Certified correlations of the spin-½ Heisenberg comb with two-spin teeth

Each cell n ∈ ℤ has spins aₙ, bₙ and cₙ of length ½ (ħ = 1), and

H = Σₙ [aₙ·aₙ₊₁ + 1.5 aₙ·bₙ + bₙ·cₙ].

Bound the mean of O = aₙ·aₙ₊₁, averaged over n, in every ground state, and then other correlations.

Bounds, including those on probabilities, are rounded outwards (lower ones down, upper ones up). Widths and probabilities come from the printed bounds.

The spectrum of O runs from −0.75 to 0.25. A matrix-product state of bond dimension χ = 48 has energy at most U = −1.4913 per cell. A ground state of H is a trial state for H + tΣₙO, so if that operator's energy is at least L(t), then t⟨O⟩ ≥ L(t) − U.

For t = −1, that operator is the sum of the translates of

K = 1.5 a₁·b₁ + b₁·c₁.

The cluster also holds a₂, which this operator leaves free but the sectors count. For total spin 0, with a₁ + b₁ of length 0 or 1, the matrix is [[−9/8, √3/4], [√3/4, −1/8]]. The sectors of K begin at −(5 + 2√7)/8 ≈ −1.2864 for total spin 0, −(5 + 2√7)/8 ≈ −1.2864 for 1 and 0.625 for 2. So ⟨O⟩ ≤ (−1.287 + 1.4913)/(−1) ≤ −0.204.

Averaged over translations, any state's density matrix on the consecutive sites a₁, b₁, c₁, a₂, b₂, c₂, a₃, b₃, c₃, a₄, b₄ (written a₁…b₄) has equal marginals on its first and last eight spins. Minimizing the energy over all such matrices, at round values of t picked with hindsight from the optimization below, gives:

t | L(t) | ⟨O⟩
−1 | −1.287 | ≤ −0.204
−0.5 | −1.372 | ≤ −0.238
−0.2 | −1.4519 | ≤ −0.197
0.5 | −1.701 | ≥ −0.420
1 | −1.910 | ≥ −0.419
2 | −2.362 | ≥ −0.436

With t optimized for each side, and shown rounded, the interval closes as follows. Each row rests on separate certificates, which are not printed. At infinite t, H drops out, which leaves a bound on O alone, such as an end of its spectrum. Widths are fractions of the operator's spectral range.

best cluster tried of each length, by L(0) | L(0) | best t (lower, upper) | ⟨O⟩ | width | time
a₁…a₂ | −1.777 | ∞, −1.0 | −0.75 to −0.204 | 55% | 0.03 s
a₁…b₂ | −1.692 | ∞, −0.906 | −0.75 to −0.207 | 54% | 0.04 s
a₁…c₂ | −1.692 | ∞, −0.905 | −0.75 to −0.207 | 54% | 0.05 s
a₁…a₃ | −1.550 | 1.676, −0.72 | −0.458 to −0.215 | 24% | 0.06 s
a₁…b₃ | −1.546 | 1.5, −0.7097 | −0.449 to −0.216 | 23% | 0.1 s
a₁…c₃ | −1.518 | 0.76, −0.485 | −0.422 to −0.239 | 18% | 0.2 s
c₁…c₄ | −1.517 | 0.733, −0.47 | −0.417 to −0.239 | 18% | 0.5 s
a₁…b₄ | −1.516 | 0.71, −0.474 | −0.416 to −0.240 | 18% | 2 s

Without any U, a₁…b₄ allows −0.501 to 0.25; with U = −0.87499 (χ = 1), −0.501 to 0.231; with U = −1.377 (χ = 2), −0.486 to −0.090; with U = −1.477 (χ = 4), −0.433 to −0.213; with U = −1.4884 (χ = 8), −0.420 to −0.234.

The same method bounds other means. The last two columns, from the density matrix that gives L(0) and from the trial state, are uncertified.

operator | spectral range | proved on a₁…b₄ | width | at L(0) | trial state
aₙ·aₙ₊₁ | 1 | −0.416 to −0.240 | 18% | −0.337 | −0.298
aₙ·bₙ | 1 | −0.531 to −0.276 | 26% | −0.406 | −0.435
bₙ·cₙ | 1 | −0.666 to −0.439 | 23% | −0.569 | −0.540
cₙ·aₙ₊₁ | 1 | −0.296 to −0.116 | 18% | −0.208 | −0.187
aₙ·cₙ | 1 | 0.190 to 0.25 | 6.0% | 0.234 | 0.236
bₙ·aₙ₊₁ | 1 | 0.093 to 0.199 | 11% | 0.152 | 0.142
cₙ·bₙ₊₁ | 1 | 0.041 to 0.190 | 15% | 0.127 | 0.118
bₙ·bₙ₊₁ | 1 | −0.189 to −0.008 | 18% | −0.098 | −0.094
cₙ·cₙ₊₁ | 1 | −0.331 to −0.075 | 26% | −0.208 | −0.190

These averages over n have consequences. The spins aₙ and bₙ are entangled for at least some n, as −0.276 < −0.25, the limit for separable states, and form a singlet with mean probability 52.6 to 78.1%. The spins bₙ and cₙ are entangled for at least some n, as −0.439 < −0.25, and form a singlet with mean probability 68.9 to 91.6%.